Is Seidl's plan optimal for two electrons with a softened Coulomb repulsion?

On a continuous line, the unit cells from x = 0 to 5 have constant densities ρ = A 0.05, B 0.1, C 0.25, D 0.9, E 0.7. Pairs at distance d repel with w = 1/√(d² + 20.25). V is the least mean repulsion of any plan, a joint distribution of the 2 positions with density ρ.

Bounds on V are rounded outwards (lower ones down, upper ones up), and percentages come from the printed numbers. Numbers after “at least” are rounded down, and those after “within” up, as is the constant κ.

With ∫xρ = 7.1 and ∫x²ρ ≈ 27.17, the mean d² of a pair is at most 2(27.17 − 50.41/2) = 3.93, which would need a fixed centre of mass. As w is falling and convex in d², V ≥ 0.203.

The running totals of ρ are 0.05, 0.15, 0.4, 1.3, 2. Seidl's plan puts particles where they reach t and t + 1, for t uniform in (0, 1), moving linearly through
t | positions | repulsion, at the unrounded positions
0 | 0, 3.67 | 0.172
0.05 | 1, 3.72 | 0.190
0.15 | 2, 3.83 | 0.206
0.3 | 2.6, 4 | 0.212
0.4 | 3, 4.14 | 0.215
1 | 3.67, 5 | 0.213
Integrating over t gives V ≤ 0.2101729. The plan would be optimal if w were convex in d, but w is concave below d ≈ 3.18. The tangent at d = 5.73 stays under w down to 0, and using it on that stretch makes w convex and gives V ≥ 0.1999237. The two differ because neighbours come within 1.15.

A plan on cell centres becomes a continuous one, with the same distances, when all particles slide together across their cells. This one gives V ≤ 0.2094:
probability | cells | d | repulsion, rounded
0.05 | AE | 4 | 0.16609
0.1 | BE | 3 | 0.18490
0.25 | CE | 2 | 0.20307
0.3 | DD | 0 | 0.22222
0.3 | DE | 1 | 0.21693

For a lower bound, take any plan and round each coordinate up or down at random, independently and without bias, to a mesh of spacing h. That adds a variance of h²/6 on average, so if w″ ≤ κ the repulsion rises by at most κh²/6 for each pair. Here w″ peaks at d² = 30.375, and κ = 0.00223 suffices. Whatever the plan, each cell's weight goes equally to its ends, giving node occupations m. So for any potential u on the nodes, the rounded plan costs at least the mesh bound, Σmu + min(repulsion − Σu), minimized over all their configurations. For h = 1, with an optimal u rounded:
x = 0, 1, 2, 3, 4, 5: m = 0.025, 0.075, 0.175, 0.575, 0.8, 0.35; u = 0, 0.0174, 0.0362, 0.0544, 0.0597, 0.0458
Rounded down, Σmu is 0.10271 and the minimum is 0.10282, with particles at 4 and 4.

Finer meshes, with upper bounds from sliding plans across cells of side h (the best of which stands for V in gap/V), give
h | nodes | mesh bound | κh²/6, rounded up | V ≥ | V ≤ | gap/V | time
1 | 6 | 0.2055 | 0.0004 | 0.2051 | 0.2094 | 2.1% | <0.01 s
1/2 | 11 | 0.20682 | 0.00010 | 0.20672 | 0.20770 | 0.47% | <0.01 s
1/4 | 21 | 0.207131 | 0.000024 | 0.207107 | 0.207346 | 0.12% | <0.01 s
1/8 | 41 | 0.207198 | 0.000006 | 0.207192 | 0.207255 | 0.030% | 0.01 s
1/16 | 81 | 0.2072186 | 0.0000015 | 0.2072171 | 0.2072323 | 0.0073% | 0.03 s
1/32 | 161 | 0.2072232 | 0.0000004 | 0.2072228 | 0.2072268 | 0.0019% | 0.04 s

In the finest mesh plan, particles can coincide, and the centre of mass has variance 0.073, against 0.35 in Seidl's. A particle's mean distance to its nearest neighbour, by its cell, is (uncertified)
cell | A | B | C | D | E
Seidl's plan | 3.19 | 2.28 | 1.48 | 1.53 | 1.24
mesh plan | 4.20 | 3.41 | 2.14 | 0.57 | 2.00

The best of these bounds are 0.2072228 ≤ V ≤ 0.2072268, so Seidl's plan is too high by at least 1.4%. Changing the range in w = 1/√(d² + s), and taking the better of the mesh h = 1/16 and the bounds from Seidl's plan:
s | V ≥ | V ≤ | Seidl's plan | which is
2.25 | 0.476188 | 0.476384 | 0.478536 | too high by at least 0.45%
6.25 | 0.3378 | 0.3379 | 0.3431 | too high by at least 1.5%
49 | 0.138215 | 0.138221 | 0.139409 | too high by at least 0.85%
182.25 | 0.073358 | 0.073360 | 0.073572 | too high by at least 0.28%